Ground-space overlaps and the gap of a qutrit chain with a matrix-product ground state

On an infinite chain with the states |0⟩, |1⟩, |2⟩, Ω has amplitudes ⋯A(s₁)A(s₂)⋯, where
A(0) = [[2,−1], [−1,−2]]
A(1) = [[1,2], [1,2]]
A(2) = [[1,1], [−1,1]]
In H = Σhᵢ, each h projects 2 adjacent sites on the kernel of their density matrix in Ω. Bound the bulk gap Δ.

All bounds are rounded outwards (lower ones down, upper ones up). Percentages come from the printed bounds.

The entries of A(s₁)A(s₂) give the 2-site states that occur in Ω:
(1,1): 5|00⟩ + |01⟩ + 3|02⟩ + 3|11⟩ − |12⟩ + |20⟩ + 2|21⟩
(1,2): 2|01⟩ + |02⟩ − 5|10⟩ + 6|11⟩ + 3|12⟩ − 3|20⟩ + 4|21⟩ + 2|22⟩
(2,1): −3|01⟩ + |02⟩ + 3|11⟩ − |12⟩ − 3|20⟩ − 2|22⟩
(2,2): 5|00⟩ − 6|01⟩ − 3|02⟩ − 5|10⟩ + 6|11⟩ + 3|12⟩ − |20⟩
They span 4 of 9 dimensions. Products of length 2 span all 2×2 matrices and 3 sites have exactly 4 zero-energy states. So on any longer stretch those differ only by their end indices, and Ω is the infinite chain's only one.

Lower bounds. Let εₘ be the least nonzero level of m consecutive terms with open ends. Terms more than 1 apart commute, so their products are ≥ 0, and ‖h‖ ≤ 1. Squaring the block and adding its translates, as Knabe did, then gives Δ ≥ (mεₘ − 1)/(m − 1), which no length below makes positive. A semidefinite program also finds a γ for which H² − γH splits into positive m-term pieces and positive distant products, so Δ ≥ γ.
m | largest matrix | εₘ ≥ | unknowns in the program | γ | seconds
2 | 27 | 0.0539 | 15 | 0.0596 | 0.01
3 | 81 | 0.0608 | 276 | 0.125 | 0.09
4 | 243 | 0.0624 | 3003 | 0.153 | 9
5 | 729 | 0.0634 | – | not run | 0.4

The transfer map E(X) = ΣA(s)XA(s)ᵀ is [[6,1,1,6], [−2,−1,2,7], [−2,2,−1,7], [3,3,3,9]] on X₁₁,X₁₂,X₂₁,X₂₂. From (x + 3)²(x − 5)(x − 14) = 0 its top eigenvalue is λ = 14, with left eigenvector L = [[1,1], [1,4]] and right R = [[23,11], [11,27]]. The next in modulus is 5, so the correlation length is 0.971.

Inner products of n-site ground states are entries of Eⁿ:
E²: [[50,25,25,104], [7,24,15,58], [7,15,24,58], [33,33,33,141]]
E³: [[512,387,387,1586], [138,187,214,837], [138,214,187,837], [489,489,489,1929]]
E⁴: [[6282,5657,5657,22764], [2537,2890,2809,11168], [2537,2809,2890,11168], [6765,6765,6765,27141]]
They fix δ = ‖G_XY G_YZ − G_XYZ‖, where G projects on the zero-energy states of adjacent stretches X, Y, Z. Following Fannes, Nachtergaele and Werner, cover the chain by blocks XY of m terms, s = |X| = |Z| sites apart. Each is at least εₘ(1 − G), and those projectors add up to an operator with gap at least 1 − 2δ. Averaging over the s placements gives Δ ≥ (s/m)εₘ(1 − 2δ):
2+1+2 sites: δ ≤ 0.823, no bound
2+2+2 sites: δ ≤ 0.275, Δ ≥ (2/3)·0.0608·0.45 ≥ 0.0182
3+2+3 sites: δ ≤ 0.207, Δ ≥ (3/4)·0.0624·0.586 ≥ 0.0274
3+3+3 sites: δ ≤ 0.0924, Δ ≥ (3/5)·0.0634·0.8152 ≥ 0.0310
Nachtergaele's martingale method instead sorts an excitation by the leftmost site Z at which it leaves the ground space. If YZ has n sites and m terms, X is infinite and δ√n < 1, then Δ ≥ εₘ(1 − δ√n)²/m:
∞+2+1 sites: δ ≤ 0.21, δ√3 ≤ 0.364, Δ ≥ 0.0539·0.636²/2 ≥ 0.0109
∞+3+1 sites: δ ≤ 0.0954, δ√4 ≤ 0.191, Δ ≥ 0.0608·0.809²/3 ≥ 0.0132
∞+4+1 sites: δ ≤ 0.0335, δ√5 ≤ 0.075, Δ ≥ 0.0624·0.925²/4 ≥ 0.0133
∞+5+1 sites: δ ≤ 0.0128, δ√6 ≤ 0.032, Δ ≥ 0.0634·0.968²/5 ≥ 0.0118

One site has density matrix [[725,−825,−200], [−825,1225,320], [−200,320,192]]/2142. A single mode Σₓe^(ikx)(Oₓ − ⟨O⟩)Ω is orthogonal to Ω, so Δ is at most its energy f/S, where f and S are the Fourier sums over all x of ⟨O₀†HOₓ⟩ and of the connected Cₓ = ⟨O₀†Oₓ⟩. Cₓ and S come from unrounded values:
O | ⟨O⟩ | C₀, C₁, C₂ | f | k | S | Δ ≤
|0⟩⟨0| | 0.338 | 0.224, 0.0130, −0.00321 | 0.251 + 0.0358 cos k | 2π/3 | 0.215 | 1.09
|0⟩⟨1| | −275/714 | 0.424, −0.00745, 0.0178 | 0.3835 − 0.01548 cos k | 0 | 0.4528 | 0.813
|0⟩⟨2| | −0.0934 | 0.0809, −0.00205, 0.00105 | 0.0620 − 0.00612 cos k | 0 | 0.0791 | 0.707
|1⟩⟨0| | −275/714 | 0.190, −0.00745, 0.0178 | 0.231 − 0.0175 cos k | 0 | 0.219 | 0.975
|1⟩⟨1| | 175/306 | 0.245, 0.0406, −0.00610 | 0.310 + 0.129 cos k | 2π/3 | 0.215 | 1.15
|1⟩⟨2| | 0.149 | 0.0673, −0.00231, −0.00302 | 0.0844 + 0.00580 cos k | 2π/3 | 0.0718 | 1.14
|2⟩⟨0| | −0.0934 | 0.330, −0.00205, 0.00105 | 0.3268 + 0.06986 cos k | π | 0.3361 | 0.765
|2⟩⟨1| | 0.149 | 0.550, −0.00231, −0.00302 | 0.605 + 0.0797 cos k | π | 0.549 | 0.957
|2⟩⟨2| | 32/357 | 0.0816, 0.00490, 0.00371 | 0.0925 + 0.0135 cos k | π | 0.0781 | 1.02
Optimizing a plane wave of one tensor that replaces the A's on 1, 2, 3, 4, 5 sites (8, 24, 72, 216, 648 parameters, 2 s) gives Δ ≤ 0.188, 0.182, 0.180, 0.180, 0.179 at k = 0.

So 0.153 ≤ Δ ≤ 0.179, a width of 15% of the upper bound. Overlapping blocks reach 17% of the upper bound, and the martingale method 7.4%.